Conserved strings in five Pauli strings on three qubits

Each site has a spin ½ with Pauli matrices X, Y, Z, and a string is a product of these. Find the lowest eigenvalue E₀, and the next, of
  (a) H = 2Z₁ − Z₂ + 2Z₂X₃ − 2Z₂Z₃ − 2Z₂Y₃
  (b) H = 3Z₁ − 2Z₂ + 4Z₂X₃ + 3Z₂Z₃ − 3Z₂Y₃
  (c) H = −2Z₁ + Z₂ − Z₂X₃ + 4Z₂Z₃ + 2Z₂Y₃

Lower bounds are rounded down.

(a) A sum Σ aP of mutually anticommuting strings squares to Σ a², so it is at least −√(Σ a²). Splitting the terms into such groups,
  2Z₂X₃ − 2Z₂Z₃ − 2Z₂Y₃ ≥ −√(4 + 4 + 4) = −2√3
  2Z₁ − Z₂ ≥ −3 (term by term)
and E₀ ≥ −3 − 2√3 ≥ −6.4642.

The independent strings q₁ = Z₁ and q₂ = Z₂ commute with each other and with every term, so each can be set to ±1. Since Z₁ = q₁, Z₂ = q₂,
  H = 2q₁ − q₂ + 2Z₂X₃ − 2Z₂Z₃ − 2Z₂Y₃.
Here Z₂X₃, Z₂Z₃ and Z₂Y₃ anticommute. In a sector their sum is traceless, and gives a square root with either sign.

Each row is a sector. Its lowest level is the constant, if any, minus the length of each vector of coefficients.
q₁ q₂ | constant | coefficients of Z₂X₃, Z₂Z₃, Z₂Y₃ | lowest level
+ + | 1 | (2, −2, −2) | 1 − 2√3 ≈ −2.464
+ − | 3 | (2, −2, −2) | 3 − 2√3 ≈ −0.464
− + | −3 | (2, −2, −2) | −3 − 2√3 ≈ −6.464
− − | −1 | (2, −2, −2) | −1 − 2√3 ≈ −4.464

Each choice of the q's and of the roots' signs holds one state. So E₀ = −3 − 2√3 ≈ −6.4641, with one state. The next level is −1 − 2√3, and the gap is 2. The first bound was already exact.

(b) Grouping the terms,
  4Z₂X₃ + 3Z₂Z₃ − 3Z₂Y₃ ≥ −√(16 + 9 + 9) = −√34
  3Z₁ − 2Z₂ ≥ −5 (term by term)
and E₀ ≥ −5 − √34 ≥ −10.8310.

As before,
  H = 3q₁ − 2q₂ + 4Z₂X₃ + 3Z₂Z₃ − 3Z₂Y₃.

q₁ q₂ | constant | coefficients of Z₂X₃, Z₂Z₃, Z₂Y₃ | lowest level
+ + | 1 | (4, 3, −3) | 1 − √34 ≈ −4.831
+ − | 5 | (4, 3, −3) | 5 − √34 ≈ −0.831
− + | −5 | (4, 3, −3) | −5 − √34 ≈ −10.831
− − | −1 | (4, 3, −3) | −1 − √34 ≈ −6.831

Each choice of the q's and of the roots' signs holds one state. So E₀ = −5 − √34 ≈ −10.8310, with one state. The next level is −1 − √34, and the gap is 4. The first bound was already exact.

(c) Grouping the terms,
  −Z₂X₃ + 4Z₂Z₃ + 2Z₂Y₃ ≥ −√(1 + 16 + 4) = −√21
  −2Z₁ + Z₂ ≥ −3 (term by term)
and E₀ ≥ −3 − √21 ≥ −7.5826.

As before,
  H = −2q₁ + q₂ − Z₂X₃ + 4Z₂Z₃ + 2Z₂Y₃.

q₁ q₂ | constant | coefficients of Z₂X₃, Z₂Z₃, Z₂Y₃ | lowest level
+ + | −1 | (−1, 4, 2) | −1 − √21 ≈ −5.583
+ − | −3 | (−1, 4, 2) | −3 − √21 ≈ −7.583
− + | 3 | (−1, 4, 2) | 3 − √21 ≈ −1.583
− − | 1 | (−1, 4, 2) | 1 − √21 ≈ −3.583

Each choice of the q's and of the roots' signs holds one state. So E₀ = −3 − √21 ≈ −7.5826, with one state. The next level is −1 − √21, and the gap is 2. The first bound was already exact.